Diffusion coefficient of a lattice gas whose particles have two internal states

Each site of an infinite chain is empty (0) or holds one particle, in state X or Y. Strings of adjacent sites change at these rates:
X0 ⇌ 0X: 2 both ways
X ⇌ Y: 1 both ways
In equilibrium the sites are independent, and 0, X, Y have probabilities 1/3, 1/3, 1/3. Particles are conserved, so there is no gap: if nothing else is conserved, hydrodynamics predicts that a wave of small wave number k relaxes at the rate Dk². Bound the Green–Kubo coefficient D.

Bounds are rounded outwards (lower ones down, upper ones up). Percentages come from the printed bounds, and the one after “at least” is rounded down.

The density is 2/3, and the particle number's variance per site is χ = 2/9. By the Varadhan–Spohn formula, Dχ is the infimum of ΣPc(d + δG)². The sum is over the forward moves, of probability P, rate c and particle displacement d, and δG is the change in any weighted count G of local patterns. G = 0 gives Dχ ≤ (1/9)(2) = 2/9, so D ≤ 1.

Upper bounds. Let N count a pattern, with * for any site. Scaling one count optimally removes b²/A, where b = ΣPc·d·δG and A = ΣPc·δG². For G = N(XY) − N(YX), the flux Pc splits by (d, δG), apart from (0, 0), as (0, −1): 2/27, (0, 1): 2/27, (1, 0): 8/81, (1, 1): 8/81, (1, 2): 2/81. The distinct gains from a pattern of up to 3 sites that contains no 0, alone or less its mirror image:
G | b | A | D ≤
N(XY) | 2/27 | 2/9 | 0.8889
N(XXY) | 2/81 | 25/243 | 0.9734
N(XY) − N(YX) | 4/27 | 28/81 | 0.7143
N(XXY) − N(YXX) | 4/81 | 106/729 | 0.9246
Together, N(XY) − N(YX), N(X*Y) − N(Y*X) and N(XYY) − N(YYX) have A = [[252,−72,84], [−72,252,36], [84,36,106]]/729 and b = (4/27, 0, 4/81). The weights −A⁻¹b = (−0.519, −0.167, 36/281) remove b·A⁻¹b, and give D ≤ 0.6826.

Lower bounds. Take other reversible rates a, of either sign, on the same moves, such that forward minus backward rates in a window equal h(window less its last site) − h(window less its first). Then ΣPa·δG = 0 for every G, and Cauchy–Schwarz gives Dχ ≥ (ΣPad)²/Σ(Pa²/c).
With each rule padded to 3 sites (an odd extra site goes on the right), take a = 2 for X00→0X0, 2 for X0X→0XX, 2 for X0Y→0XY, 1 for 0XX→0YX, 1 for 0XY→0YY, −1 for XX0→XY0, −1 for YX0→YY0, and otherwise 0. Then h = 2[X*] − [XX] − [XY] + [YX] + [YY], where brackets test a pattern. So Dχ ≥ (2/9)²/(10/27), and D ≥ 3/5.
With each rule padded to 4 sites (an odd extra site goes on the right), take a = 16 for 0X00→00X0, 16 for 0X0X→00XX, 16 for 0X0Y→00XY, 19 for XX00→X0X0, 19 for XX0X→X0XX, 19 for XX0Y→X0XY, 13 for YX00→Y0X0, 13 for YX0X→Y0XX, 13 for YX0Y→Y0XY, 3 for 0X0X→0Y0X, 6 for 0XX0→0YX0, 8 for 0XXX→0YXX, 8 for 0XXY→0YXY, 7 for 0XY0→0YY0, 8 for 0XYX→0YYX, 8 for 0XYY→0YYY, −9 for XX00→XY00, −6 for XX0X→XY0X, −9 for XX0Y→XY0Y, −2 for XXX0→XYX0, −1 for XXY0→XYY0, −7 for YX00→YY00, −4 for YX0X→YY0X, −7 for YX0Y→YY0Y, −2 for YXX0→YYX0, −1 for YXY0→YYY0, and otherwise 0. Then h = 16[*X*] − 3[X*X] − 6[XX*] + [XXX] − 2[XXY] + 9[XY*] + 2[XYX] − [XYY] + 3[Y*X] − 10[YX*] − [YXX] + 2[YXY] + 7[YY*] − 2[YYX] + [YYY]. So Dχ ≥ (16/9)²/(617/27), and D ≥ 384/617.

Optimizing over all patterns, or all such rates, within a window:
sites | independent choices of a | D ≥ | D ≤ | seconds
2 | 0 | none | 0.7143 | <0.01
3 | 2 | 0.6000 | 0.6824 | <0.01
4 | 5 | 0.6226 | 0.6788 | 0.05
5 | 17 | 0.6707 | 0.6784 | 0.6
6 | 50 | 0.6734 | – | 0.6

So 0.6734 ≤ D ≤ 0.6784, a width of 0.74% of the upper bound. The uncorrelated estimate G = 0 is too high by at least 47%. With the same rates at other densities (a on 5 sites, G on 4):
density | bound from G = 0 | D ≥ | D ≤
2/11 | 1.000 | 0.8893 | 0.8958
2/5 | 1.000 | 0.7795 | 0.7885
6/7 | 1.000 | 0.6059 | 0.6122
18/19 | 1.000 | 0.5782 | 0.5836